Lower bounds from spin-reflection positivity for a C₁₂H₁₀ non-Kekulé diradical with one square and one hexagon in the Pariser–Parr–Pople model

The molecule is C₁₂H₁₀, with the SMILES [CH2]c1cc([CH2])c2c(c1C=C)C=C2. Its 12 carbons, numbered in that order, have one π orbital each, and the 13 bonds are 1–2–3–4–5, 6–7–8–9–10, 11–12, 2–8, 4–6, 6–12 and 7–11. The Hamiltonian is H = −t Σ hᵢⱼ + U Σ nᵢ↑nᵢ↓ + Σ Vᵢⱼ(nᵢ − 1)(nⱼ − 1), where hᵢⱼ = Σσ (c†ᵢσ cⱼσ + h.c.) hops along a bond. Here t = 2.4 eV and U = 11.13 eV. The geometry is idealized as flat, with bonds of 1.4 Å, regular rings, radial bonds from the rings and 120° angles in the chains; 2–8–9–10 is trans. The last sum has each pair of atoms once. At r Å apart, Vᵢⱼ is the Mataga–Nishimoto form U/(1 + Ur/14.4) rounded to 0.01 eV, which at the shortest distances gives 5.35 eV at 1.40 Å, 4.40 eV at 1.98 Å and 3.87 eV at 2.425 Å.

E(M) is the lowest energy of this finite lattice model with 12 π electrons and Sᶻ = M, that is, with total spin at least M. We certify these energies and the spin gap.

Bounds are rounded outwards (lower ones down, upper ones up), unless marked ≈. Differences and percentages come from the printed numbers.

Atoms 1, 3, 5, 6, 8, 10 and 11 form one sublattice, against five in the other, and we start from half the difference, M = 1. Exchange particles and holes for the down spins, with a sign on one sublattice. A state becomes a 792×792 matrix W, indexed by the occupations a of seven up electrons and b of seven down holes. H acts as L(W) = TW + WT + D∘W, where T is the spinless hopping, ∘ multiplies entries, and D(a, b) = ½Σᵢⱼ Vᵢⱼ(aᵢ − bᵢ)(aⱼ − bⱼ) with Vᵢᵢ = 11.13 eV. Moving one electron from atom 1 to 2 costs D = 11.13 − 5.35 = 5.78 eV. The matrix V has no eigenvalue below 4.41 eV, so the cross term −a·Vb is minus a Gram matrix.

Replacing a Hermitian W by |W| can't raise that term and changes no other, so some lowest state has W₀ ⪰ 0 (Lieb). If W ≻ 0 and L(W) ⪰ eW, then E(1) tr(W₀W) = tr(W₀L(W)) ≥ e tr(W₀W). This matrix form of Barta's bound needs only 792×792 factorizations for 627,264 amplitudes. The Hückel levels are ±5.953, ±4.237, ±3.798, ±2.485, ±0.946 and 0 (twice) eV. W = 1 has L(W) = 2T, so the lowest seven give e ≈ 2×(−17.419) = −34.838 eV. The best determinant found gives −19.59007 eV and a converged Lanczos vector −21.39842 eV. Errors below are measured from the latter, as shares of the correlation energy between the two, 1.80835 eV.

The matrix exp(−βT) is a projected spin-density-wave state, and multiplying its entries by exp(−gD), a Jastrow factor, keeps it positive (β and g are in 1/eV). With tr W² = 1 and δ = 10⁻⁷ added to the diagonal, the largest e and the Rayleigh quotient bracket E(1) (a dash is below −100):

β | g = 0 | g = 0.02 | g = 0.05 | g = 0.07 | g = 0.1
0.15 | [−25.5, −16.0] | [−26.1, −15.1] | [−27.0, −13.6] | [−27.6, −12.6] | [−28.5, −11.0]
0.3 | [−87, −19.5] | [−33, −19.5] | [−23.6, −19.0] | [−24.2, −18.3] | [−25.3, −17.0]
0.4 | [–, −19.6] | [−65, −20.1] | [−23.4, −20.1] | [−23.1, −19.8] | [−24.1, −18.8]
0.7 | [–, −18.7] | [–, −19.7] | [−40, −20.71] | [−28.3, −20.90] | [−25.2, −20.59]
1.5 | [–, −17.7] | [–, −19.0] | [−67, −20.3] | [−52, −20.79] | [−43, −20.86]
3 | [–, −17.4] | [–, −18.7] | [–, −20.1] | [–, −20.63] | [–, −20.77]

The best lower bound here, at β = 0.4 and g = 0.07, errs by 94%, and the best upper bound, at β = 0.7 and g = 0.07, by 28%. Lanczos vectors grown from W = 1 needn't be positive, so δ is tuned for their lower bounds.

steps | least eigenvalue of W | δ | E(1) ≥ | error | E(1) ≤ | error
4 | −0.03 | 0.1 | −27.62 | 344% | −17.681 | 206%
8 | −0.007 | 0.03 | −23.94 | 141% | −20.741 | 36%
12 | −0.01 | 0.1 | −28.04 | 367% | −21.210 | 10%
16 | −0.005 | 0.1 | −28.98 | 419% | −21.359 | 2.2%
24 | −3×10⁻⁴ | 0.003 | −24.65 | 180% | −21.39779 | 0.035%
32 | −3×10⁻⁵ | 3×10⁻⁴ | −21.74 | 19% | −21.39840 | 0.0011%

After 115 Lanczos steps, W's eigenvalues begin 0.836, 0.266, 0.204, 0.198 and 0.167. With δ = 10⁻⁹ it proves −21.39843 ≤ E(1) ≤ −21.39842 eV, in 6.5 s. Other sectors go the same way.

M | size of W | free electrons | E(M) ≥ | E(M) ≤ | E(M) − E(M − 1)
0 | 924 | −34.838 | −21.3985 | −21.3984 | –
1 | 792 | −34.838 | −21.3985 | −21.3984 | [−0.0001, 0.0001]
2 | 495 | −32.946 | −20.1924 | −20.1923 | [1.2060, 1.2062]
3 | 220 | −27.976 | −17.1052 | −17.1051 | [3.0871, 3.0873]
4 | 66 | −20.380 | −12.5154 | −12.5153 | [4.5897, 4.5899]
5 | 12 | −11.906 | −7.0871 | −7.0870 | [5.4282, 5.4284]
6 | 1 | 0.000 | 0.0000 | 0.0000 | [7.0870, 7.0871]

So E(1) belongs to a triplet, no state lies more than 0.0001 eV below it, and the lowest state of higher spin is 1.2060 to 1.2062 eV above it, against 1.892 eV for free electrons.